Weighted cluster bounds for the Kondo lattice model on the diamond chain at n = 1

Spin-½ electrons move on an infinite one-dimensional lattice with sites A, B and C in each cell. Each site i also has a localized spin ½, labelled i′. Each cell's bonds, with the far end's cell offset in brackets, are A–B, A–C, B–A(1), C–A(1). Coordination numbers are 4 for A, and 2 for B and C.

  H = −Σ_bonds t T_ij + Σ_sites J_K S_i·S_i′,

with T_ij = Σ_σ (c†_iσ c_jσ + h.c.) and S_i the spin at i. Here t = 1 and J_K = 2. There is n = 1 electron per site, and e is the ground-state energy per site. How well do clusters of 2 to 5 sites, and stars, bound e from below?

Bounds are rounded outwards (lower ones down, upper ones up), and levels are rounded down unless marked “about”. Unless stated otherwise, gaps and percentages come from the printed numbers.

Single bonds. Sharing each site's terms equally among its bonds writes H as a sum of two-site operators h.
  4 per cell (1 = A, 2 = B): h = −T_12 + 0.5 S_1·S_1′ + S_2·S_2′. With N = 0 to 4 electrons the lowest levels are 0, −1.4676, −2.1557, −1.4676 and 0.
The minima add, so e ≥ 4 × (−2.1557)/3 ≥ −2.8743.

Stars. Give each site its own terms and half of each of its bonds. Its neighbours then enter through a single orbital 2, with hopping ½√(Σt²).
  A: Σt² = 4 × 1², so h = −T_12 + 2 S_1·S_1′, with lowest levels 0, −2, −2.3074, −2 and 0 for N = 0 to 4.
  B and C: Σt² = 2 × 1², so h = −√0.5 T_12 + 2 S_1·S_1′, with lowest levels 0, −0.75 − 0.25√17 ≥ −1.7808, −1.8944, −0.75 − 0.25√17 ≥ −1.7808 and 0 for N = 0 to 4.
So e ≥ [−2.3074 + 2 × (−1.8944)]/3 ≥ −2.0321.

Upper bounds come from trial states. Uncorrelated sites, filled at random so as to minimize just the on-site terms, have energy −1.5. A Fermi sea among frozen local spins (hardly any net spin) gives e ≤ −1.4347. Matrix-product states of bond dimension 16, 40 and 100 give e ≤ −1.9147, −1.9332 and −1.9355. A gap is the distance from a lower bound to −1.9355, relative to the energy −1.5 + 1.9355 = 0.4355 gained over the uncorrelated sites.

Anderson's clusters. Averaging a ground state over the lattice's symmetries keeps its energy and gives equivalent terms equal means. The equivalent sites are B ~ C. So if a cluster operator h has the same total coefficient, for each type of term, as one cell of H, then 3e = ⟨h⟩, which is at least the lowest level λ of h over all sectors of particle number and Sᶻ. Particle–hole symmetry makes a chemical potential unnecessary. A cluster's means refer to the lowest state of h, or to a mixture if there are several. The table gives the lower bound on e when each total is shared equally, and when the shares are optimized. Sites are named by position, so B1 is site B of cell 1.
row | sites | shape | bonds | largest sector | equal weights | optimized | gap | seconds
(a) | A0 B0 C0 | path | 2 | 56 | −2.4284 | −2.4284 | 113% | <0.1
(b) | A0 B0 A1 | path | 2 | 56 | −2.2979 | −2.2979 | 83% | <0.1
(c) | A0 B0 C0 A1 | 4-ring | 4 | 346 | −2.0818 | −2.0818 | 34% | <0.1
(d) | A0 B0 C0 A1 B1 | 4-ring, one dangling site | 5 | 2252 | −2.0961 | −2.0305 | 22% | 1
With equal weights (d) loses to some smaller cluster.

Number the sites as listed, from 1. Row (d) has bonds 12 13 24 34 45. In its certificate, h is the sum over rows of the coefficient times the average of the operators.
operators | equal share | mean at equal shares (uncertified) | optimized coefficient, rounded
T_ij, total −4:
  T_12, T_13 | 2/5 | 0.84 | −1.37
  T_24, T_34 | 2/5 | 0.71 | −2.22
  T_45 | 1/5 | 0.97 | −0.41
S_i·S_i′ on A, total 2:
  S_1·S_1′ | 1/2 | −0.48 | 0.24
  S_4·S_4′ | 1/2 | −0.40 | 1.76
S_i·S_i′ on B and C, total 4:
  S_2·S_2′, S_3·S_3′ | 2/3 | −0.52 | 4
  S_5·S_5′ | 1/3 | −0.58 | 0
With 0, 1, 2, … electrons the lowest levels are about 0.00, −2.82, −4.71, −5.81, −6.061, −6.091, −6.061, −5.81, −4.71, −2.82, 0.00. The proved minimum gives e ≥ −6.0915/3 = −2.0305. Equal weights let ⟨T_45⟩ exceed ⟨T_24⟩ by 0.26, and the optimum brings both to about 0.76.

Reweighting (d) gains 0.0656, or 41% of its gap at equal weights. By the unrounded bounds of separate runs, reweighting only S_i·S_i′ gives 12% of that gain and only T_ij gives 7%.

The gap 0.0950 of (d) splits among the terms of H by the difference of their uncertified means:
term | coefficient per site | mean in the bound | in the best trial state | part of the gap
T_ij | −4/3 | 0.765 | 0.612 | 0.204
S_i·S_i′ on A | 2/3 | −0.450 | −0.474 | −0.016
S_i·S_i′ on B and C | 4/3 | −0.533 | −0.603 | −0.093

Result: −2.0305 ≤ e ≤ −1.9355, a gap of 22%. The lower bound comes from row (d), as worked above.